Boundary terms in a cluster bound for the ionic t–V model on the sawtooth chain at n = 2/3

Spinless fermions move on an infinite one-dimensional lattice with sites A and B in each cell. Each cell's bonds, with the far end's cell offset in brackets, are of two types:
  α (base): A–A(1), with t = 1
  β (teeth): A–B, B–A(1), with t = 1.5
Coordination numbers are 4 for A, and 2 for B.

  H = Σ_bonds [−t T_ij + V n_i n_j] + Σ_sites ε n_i,

with T_ij = c†_i c_j + h.c. and n_i = c†_i c_i. Here V = 0.5; ε = −2 on A; ε = 2 on B. There are n = 2/3 fermions per site, or 4/3 per cell, and e is the ground-state energy per site.

Take the cluster A0 B0 A1 B1 A2 B2 A3 B3, with sites numbered 1 to 8 in that order. Sites are named by position, so B1 is site B of cell 1. Which equalities between the means of equivalent operators raise its lower bound on e most, starting from equal weights?

Bounds are rounded outwards (lower ones down, upper ones up). Gaps and percentages come from the printed numbers.

Averaging a ground state over the lattice's symmetries keeps its energy and gives equivalent terms equal means. So if a cluster operator h has the same total coefficient, for each type of term, as one cell of H − μ Σ n_i, then 2e − (4/3)μ = ⟨h⟩, which is at least the lowest level λ of h over all sectors of particle number. Each bound has its own best μ, and a cluster's means refer to a mixture of the lowest states of h with the right density. The cluster has the bonds α 13 35 57, β 12 23 34 45 56 67 78. Equal weights give
  h = −(1/3)(T_13 + T_35 + T_57) − (3/7)(T_12 + T_23 + T_34 + T_45 + T_56 + T_67 + T_78) + (1/6)(n_1 n_3 + n_3 n_5 + n_5 n_7) + (1/7)(n_1 n_2 + n_2 n_3 + n_3 n_4 + n_4 n_5 + n_5 n_6 + n_6 n_7 + n_7 n_8) − 0.5(n_1 + n_3 + n_5 + n_7) + 0.5(n_2 + n_4 + n_6 + n_8) − μ[0.25(n_1 + n_2 + n_3 + n_4 + n_5 + n_6 + n_7 + n_8)],
and e ≥ −0.70960 at μ ≈ 3.77. The largest sector has 70 states. Some of the means that should agree are (uncertified)
  n_1 0.963, n_3 0.822, n_5 0.823, n_7 0.839;
  n_2 0.329, n_4 0.402, n_6 0.386, n_8 0.769;
  T_13 −0.112, T_35 −0.038, T_57 −0.058;
  n_1 n_3 0.788, n_3 n_5 0.675, n_5 n_7 0.689;
  T_12 0.299, T_23 0.610, T_34 0.422, T_45 0.513, T_56 0.463, T_67 0.515, T_78 0.378;
  n_1 n_2 0.294, n_2 n_3 0.174, n_3 n_4 0.281, n_4 n_5 0.261, n_5 n_6 0.260, n_6 n_7 0.255, n_7 n_8 0.608.

Upper bounds come from trial states. Uncorrelated sites, filled at random so as to minimize just the on-site terms, have energy −0.25. A Hartree–Fock state with about equal densities on equivalent sites gives e ≤ −0.64267. Matrix-product states of bond dimension 16, 40 and 100 give e ≤ −0.64349, −0.64353 and −0.64354. A gap is the distance from a lower bound to −0.64354, relative to the energy −0.25 + 0.64354 = 0.39354 gained over the uncorrelated sites.

If operators F and G are equivalent in the lattice, a multiple of F − G may be added to h, and the best one forces ⟨F⟩ = ⟨G⟩. For the five types of operator whose means disagree most, among simple ones on up to three orbitals, imposing just the most violated relation gives
  n_8 − n_2, with mean 0.440: e ≥ −0.69611;
  n_7 n_8 − n_2 n_3, with mean 0.434: e ≥ −0.69736;
  n_5 n_8 − n_2 n_5, with mean 0.370: e ≥ −0.69647;
  n_5 n_7 n_8 − n_2 n_3 n_5, with mean 0.363: e ≥ −0.69760;
  n_3 n_8 − n_2 n_7, with mean 0.354: e ≥ −0.69825.
Each step below makes such trials and keeps the best, reoptimizing all coefficients. An arrow is a translation, and ~ another symmetry.
step | F | G | their sites | ⟨F⟩, ⟨G⟩ before | both after | lower bound | its rise as a share of the starting gap
1 | n_8 | n_2 | B3 → B0 | 0.769, 0.329 | 0.543 | −0.69611 | 20%
2 | n_1 T_23 | n_3 T_12 | A0 B0 A1 ~ A1 A0 B0 | 0.566, 0.165 | 0.349 | −0.68257 | 20%
3 | n_3 T_78 | n_7 T_23 | A1 A3 B3 ~ A3 B0 A1 | 0.529, 0.287 | 0.379 | −0.67181 | 16%
4 | T_14 | T_47 | A0 B1 ~ B1 A3 | 0.096, −0.096 | −0.030 | −0.66796 | 5.8%
5 | n_5 T_24 | n_5 T_68 | A2 B0 B1 ~ A2 B2 B3 | −0.254, −0.519 | −0.367 | −0.66457 | 5.1%
6 | n_5 T_27 | n_3 T_16 | A2 B0 A3 ~ A1 A0 B2 | −0.055, −0.218 | −0.113 | −0.66033 | 6.4%
7 | n_1 n_2 | n_4 n_5 | A0 B0 ~ B1 A2 | 0.398, 0.289 | 0.339 | −0.65969 | 1.0%
8 | T_47 | T_58 | B1 A3 ~ A2 B3 | 0.039, −0.068 | 0.010 | −0.65791 | 2.7%
9 | T_56 | T_67 | A2 B2 ~ B2 A3 | 0.489, 0.389 | 0.442 | −0.65686 | 1.6%
10 | n_6 T_58 | n_4 T_25 | B2 A2 B3 ~ B1 B0 A2 | 0.101, 0.072 | 0.090 | −0.65653 | 0.5%
11 | n_1 | n_3 | A0 → A1 | 0.892, 0.867 | 0.882 | −0.65463 | 2.9%
12 | n_3 T_67 | n_7 T_34 | A1 B2 A3 ~ A3 A1 B1 | 0.393, 0.345 | 0.373 | −0.65376 | 1.3%
13 | T_38 | T_16 | A1 B3 → A0 B2 | −0.114, −0.158 | −0.137 | −0.65359 | 0.3%
14 | n_1 T_46 | n_3 T_68 | A0 B1 B2 → A1 B2 B3 | −0.406, −0.436 | −0.426 | −0.65347 | 0.2%
15 | T_57 | T_13 | A2 A3 → A0 A1 | −0.099, −0.113 | −0.105 | −0.65327 | 0.3%

At step 3 the largest mismatch, 0.270 between n_7 T_24 and n_3 T_68, would have gained 0.00436, against 0.01076 for the one kept. Steps 2, 3, 4, 5, 6, 8, 10, 12, 13 and 14 bring in operators that h did not contain. Rounded to three decimals, the final certificate, at μ = 3.739, adds to h
  0.238(n_8 − n_2) + 0.031(n_1 T_23 − n_3 T_12) + 0.141(n_3 T_78 − n_7 T_23) + 0.082(T_14 − T_47) + 0.053(n_5 T_24 − n_5 T_68) + 0.084(n_5 T_27 − n_3 T_16) + 0.056(n_1 n_2 − n_4 n_5) + 0.046(T_47 − T_58) + 0.079(T_56 − T_67) + 0.032(n_6 T_58 − n_4 T_25) + 0.551(n_1 − n_3) + 0.093(n_3 T_67 − n_7 T_34) + 0.009(T_38 − T_16) + 0.022(n_1 T_46 − n_3 T_68) + 0.067(T_57 − T_13).
With 0, 1, 2, … fermions the lowest levels are about 0.00, −2.54, −4.45, −5.61, −6.278, −6.292, −6.292, −6.21, −5.98. The proved minimum gives e ≥ [−6.29197 + 3.739 × 4/3]/2 ≥ −0.65332. A separate certificate, not shown, has less rounded coefficients, and its own minimum over all particle numbers gives −0.65327.

Optimizing the weights of H's terms imposes 22 relations and gives −0.65311. Whole families add to that:
family | more relations | lower bound | share of that gap closed
+ T_ij | 10 | −0.65279 | 3.3%
+ n_k n_i n_j | 32 | −0.65293 | 1.9%
+ n_i n_j | 10 | −0.65296 | 1.6%
+ the families on up to two orbitals together | 20 | −0.65278 | 3.4%
The single families' largest mismatches at the optimized weights are T_27 −0.147 against T_16 −0.166; n_5 n_6 n_8 0.114 against n_3 n_4 n_6 0.109; n_6 n_8 0.152 against n_4 n_6 0.147.
The last row took 0.3 s from a warm start, and the 15 chosen relations reach 99.1% of its gain over their starting point.

The gap 0.00924 of the best bound splits among the terms of H by the difference of their uncertified means:
term | coefficient per site | mean in the bound | in the best trial state | part of the gap
n_i on A | −1 | 0.87499 | 0.87623 | −0.00124
n_i on B | 1 | 0.45835 | 0.45710 | −0.00125
T_ij on α bonds | −0.5 | −0.10510 | −0.09695 | −0.00408
n_i n_j on α bonds | 0.25 | 0.76196 | 0.76461 | 0.00066
T_ij on β bonds | −1.5 | 0.43619 | 0.42662 | 0.01436
n_i n_j on β bonds | 0.5 | 0.35022 | 0.35178 | 0.00078
These approximate parts add up to 0.00923.

Result: −0.65278 ≤ e ≤ −0.64354, a gap of 2.3%. The lower bound comes from adding the families on up to two orbitals together, by a separate certificate that is not shown.